Completing the square for Li₂H₆¹¹⁺ as a staggered trigonal dumbbell

Nucleus 1 (charge 3) is at (0,0,0.36); nucleus 2 (charge 3) is at (0,0,−0.36); nuclei 3–5 (charge 1) are at height z = 0.72, 0.36 from the z axis, at azimuths 0°, 120° and 240°; nuclei 6–8 (charge 1) are at height z = −0.72, 0.36 from the z axis, at azimuths 60°, 180° and 300°. They are held fixed. An electron in ℝ³, at distances r₁, …, r₈ from them, has H = −½Δ − 3/r₁ − 3/r₂ − 1/r₃ − … − 1/r₈ in atomic units. We bound its ground energy E from below by an inequality that holds point by point.

Bounds are rounded outwards (lower ones down, upper ones up). Gaps, and the percentages of them closed, come from the printed numbers.

For any real vector field F, ‖∇ψ + Fψ‖² ≥ 0 shows that E is at least the infimum of W = V + ½div F − ½|F|², V being H's potential. With unit vectors uᵢ pointing away from the nuclei, div uᵢ = 2/rᵢ. So F = 3u₁ + 3u₂ + u₃ + u₄ + u₅ + u₆ + u₇ + u₈ cancels V exactly, but reaches |F| = 12 far away and proves only E ≥ −72.

The point group D₃d makes the sites within {1,2} and {3–8} equivalent. The distances are
site | to 1 | to 2 | to 3 | to 4 | to 5 | to 6 | to 7 | to 8
1 | 0 | 0.72 | 0.509 | 0.509 | 0.509 | 1.14 | 1.14 | 1.14
3 | 0.509 | 1.14 | 0 | 0.624 | 0.624 | 1.48 | 1.61 | 1.48

Keep those cusps but let F = Σ fᵢuᵢ weaken with tᵢ = rᵢ/(rᵢ + 0.8). Then V + ½div F = Σ [(fᵢ − Zᵢ)/rᵢ + ½uᵢ·∇fᵢ], Zᵢ being the charges. Tuning the coefficients, and then searching among round ones nearby, gives
f₁ = 3 − 2t₁ − 0.5t₁² + 5.5t₁t₂ − 3t₁(t₃+t₄+t₅) + 2.5t₁(t₆+t₇+t₈),
f₃ = 1 − 2.5t₃ − 3.5t₃² + t₃t₁ − 0.5t₃t₂ + 1.5t₃(t₄+t₅) + t₃t₇,
and the others by symmetry. Far away every t is 1, so Σ fᵢ = 2×4.5 + 6×(−0.5) = 6 and W = −18. At some nearer points, in floating point, with W from the two rounded columns before it:
point | all tᵢ | all fᵢ | V + ½div F | ½F² | W
centroid | 0.31 0.31 0.50 0.50 0.50 0.50 0.50 0.50 | 2.63 2.63 −0.05 −0.05 −0.05 −0.05 −0.05 −0.05 | −15.014 | 0.000 | −15.014
midway 1–3 | 0.24 0.53 0.24 0.39 0.39 0.62 0.63 0.62 | 3.59 0.86 0.62 0.10 0.10 −0.23 −0.39 −0.23 | −11.094 | 4.682 | −15.776
midway 3–4 | 0.33 0.58 0.28 0.28 0.40 0.64 0.65 0.65 | 4.01 0.75 0.51 0.51 0.04 −0.28 −0.41 −0.41 | −9.717 | 6.957 | −16.674
midway 1–6 | 0.42 0.24 0.54 0.54 0.57 0.42 0.47 0.47 | 1.99 3.05 −0.07 −0.07 −0.22 0.20 −0.06 −0.06 | −13.747 | 3.477 | −17.224
midway 3–6 | 0.37 0.37 0.48 0.52 0.55 0.48 0.55 0.52 | 2.66 2.66 0.11 −0.07 −0.23 0.11 −0.23 −0.07 | −12.624 | 4.907 | −17.531
At a nucleus W stays finite, but can depend on the direction of approach: −18.25 ± 0.16 at 1 and −15.16 ± 2.71 at 3. The lowest value that a search finds is −18.66, at the distances 0.45, 0.84, 0.89, 0.55, 0.55, 1.3, 1.1, 1.3 from the nuclei. Points prove nothing between them, so interval arithmetic covers space, up to symmetry, with about 40000 boxes, and proves W ≥ −18.7 in all of them and beyond. Hence E ≥ −18.7.

W is concave in the coefficients, so tuning them is a convex problem. The proved floors below come from unrounded coefficients, tuned with a penalty on their size and a margin far away to spare boxes; the last column is the optimum without those, on sample points and uncertified. If ten million boxes give no proof, the penalty is raised, and the table counts only the last try. Gaps are measured from the top of −17.536 ≤ E ≤ −17.519, which 17 Sturmian shells give in 3.6 s.
terms in fᵢ | coefficients | E ≥ | gap/(−E) | boxes | time | optimum
tᵢ | 2 | −23.4 | 34% | 2000 | 0.3 s | −23.3
up to tᵢ² | 4 | −19.2 | 9.6% | 100000 | 1.5 s | −19.2
up to tᵢ⁴ | 8 | −19 | 8.5% | 200000 | 2.0 s | −18.9
up to tᵢ², tᵢtⱼ | 12 | −18.08 | 3.2% | 500000 | 10 s | −18.04
up to tᵢ³, tᵢtⱼ | 14 | −17.75 | 1.3% | 6000000 | 67 s | −17.74
up to tᵢ⁴, tᵢtⱼ, tᵢ²tⱼ, tᵢtⱼ² | 32 | −17.66 | 0.80% | 4000000 | 57 s | −17.55

From the optimum −19.2, two more powers of tᵢ close 18% of the gap, and the products tᵢtⱼ instead close 69%. Leaving out one product and its symmetric partners lowers the optimum −18.04 to −18.35 for t₁t₆ (1.14 apart) and −18.33 for t₁t₂ (0.72 apart), but widens the fourth row's optimal gap by under a fifth for t₁t₃ (0.509 apart), t₃t₄ (0.624 apart), t₃t₆ (1.48 apart) or t₃t₇ (1.61 apart).